Saturation field of competing exchange on a four-coordinated cubic net, J = (−1, 1)

Spins 1/2 sit on an infinite four-coordinated cubic net. Its 3D cell has twelve sites (A1 to A12), and A6(0,1,1) is A6 shifted by (0,1,1) cells. Each cell's 24 bonds form two symmetry classes:
class 1, J₁ = −1: A1–A3, A1–A6(0,1,1), A2–A4, A2–A10(0,1,0), A3–A6(1,1,1), A4–A10(−1,0,−1), A5–A11(−1,0,0), A5–A12(−1,0,−1), A7–A8(0,0,1), A7–A9(0,1,1), A8–A9, A11–A12 (making chains)
class 2, J₂ = 1: A1–A2, A1–A5, A2–A5, A3–A7, A3–A12, A4–A6, A4–A8, A6–A8, A7–A12, A9–A10, A9–A11, A10–A11 (making triangles)
H = Σ J Sᵢ·Sⱼ − h Σ Sᶻᵢ counts each bond once, with ħ = 1. Bound h*, the least h at which the fully polarized state is a ground state.

Bounds are rounded outwards (lower ones down, upper ones up), and a tiny safety margin can shift even round values. Gaps and percentages come from the printed bounds.

Let p₁, p₂ average the singlet projector Π = 1/4 − S·S by class, and n average ν = 1/2 − Sᶻ. A cell's energy exceeds the polarized state's by 12p₁ − 12p₂ + 12hn. Since 0 ≤ Πᵢⱼ ≤ νᵢ + νⱼ, and the antiferromagnetic couplings sum to 2 at A1, h* ≤ 2.

Give a magnon, or one flipped spin, the amplitudes u = −6, 2, −7, 0, 2, 7, 7, −7, −6, 2, 2, 0 on A1, A2, A3, A4, A5, A6, A7, A8, A9, A10, A11, A12, changing sign with each step along the third axis. A bond's Π is then (Δu)²/2, and by class Σ(Δu)² is 4 × 1² + 4 × 2² = 20 and 4 × 7² + 4 × 8² + 2 × 14² = 844. So h* ≥ (−20 + 844)/(2 × 284) = 103/71 > 1.450.

Each of these optimized states lies below the polarized one for h under its entry, by interval arithmetic.
state | h* ≥
one magnon, with Bloch phases (32°, 32°, 32°) per cell | 1.475
24 unentangled spins, repeated by (1,1,2) (1,0,0) (0,1,0), with n = 0.05 | 1.366
two 12-site clusters, repeated by (1,1,2) (1,0,0) (0,1,0), with n = 0.11 | 1.370
two 12-site clusters joined by four 4-site, two 3-site and one 2-site gate, repeated by (1,1,2) (1,0,0) (0,1,0), with n = 0.11 | 1.370
A search for compact bound states of two, three or four magnons found none that beats one magnon.

Spread the coefficients of 12p₁ − 12p₂ + 12hn over a cluster to make an operator W, perhaps with added terms whose weights cancel over equivalent places. If W ≥ 0, then summing its symmetry copies shows that no state lies below the polarized one, so h* ≤ h. Here are six of 50 clusters tried with tuned weights, each the best trade-off of bound and simplicity in its size range, except III, picked as a weaker contrast:
I, A1 with its four neighbours: A1, A2, A5, A3, A6(0,1,1)
II, a hexagon with two of its ten neighbours: A1, A5, A11(−1,0,0), A12(−1,0,0), A3(−1,0,0), A6(0,1,1), A2, A7(−1,0,0)
III, an octagon: A1, A2, A4, A8, A9, A11, A12, A3
IV, a class-2 triangle with its six neighbours: A1, A2, A5, A3, A4, A10(0,1,0), A11(−1,0,0), A6(0,1,1), A12(−1,0,−1)
V, an octagon with four of its twelve neighbours: A1, A2, A4, A8, A9, A11, A12, A3, A5, A6, A7, A10
VI, a hexagon with four of its ten neighbours and four further sites: A1, A5, A11(−1,0,0), A12(−1,0,0), A3(−1,0,0), A6(0,1,1), A9(−1,0,0), A10(−1,0,0), A4(0,1,1), A8(0,1,1), A4(0,0,1), A8(−1,0,0), A9(0,1,1), A10(−1,1,0)
The table has the best h at which a search by Newton's method certified each, to 0.001, with the number of free weights in brackets.
cluster | sites | equal weights | tuned weights | added pair terms | added three-site terms | gap relative to 1.475 | seconds
I | 5 | 2.501 | 1.501 (3) | 1.501 (5) | 1.501 (6) | 1.8% | 0.6
II | 8 | 1.863 | 1.501 (3) | 1.501 (5) | 1.501 (6) | 1.8% | 4
III | 8 | 2.001 | 2.001 (1) | none free | none free | 36% | 3
IV | 9 | 3.280 | 1.501 (1) | none free | none free | 1.8% | 2
V | 12 | 1.501 | 1.501 (4) | 1.501 (14) | not run | 1.8% | 4
VI | 14 | 2.093 | 1.501 (6) | 1.501 (24) | not run | 1.8% | 28

At h = 1.51, number the sites of I from 1 to 5 and share out these weights evenly:
Π, class 1, total 12: 12 over 1–4, 1–5
Π, class 2, total −12: −8 over 1–2, 1–3; −4 over 2–3
ν, total 18.12: 6 over 1; 12.12 over 2, 3; 0 over 4, 5
With 1 to 5 flipped spins, W's lowest levels are 0.0085, 0.35, 0.94, 6.1, 18. Interval Cholesky factorization proves W ≥ 0.0084 outside the polarized state, where it vanishes, so h* ≤ 1.51. The table's 1.501 comes from a separate certificate at that h, with the weights tuned to seven decimals.

The best upper bound is the table's entry for I with tuned weights, whose certificate isn't printed. So 1.475 ≤ h* ≤ 1.501. Cluster I closes 95% of the distance from 2 to 1.475. No state tried beats the single magnon's 1.475, but the bounds leave room for one.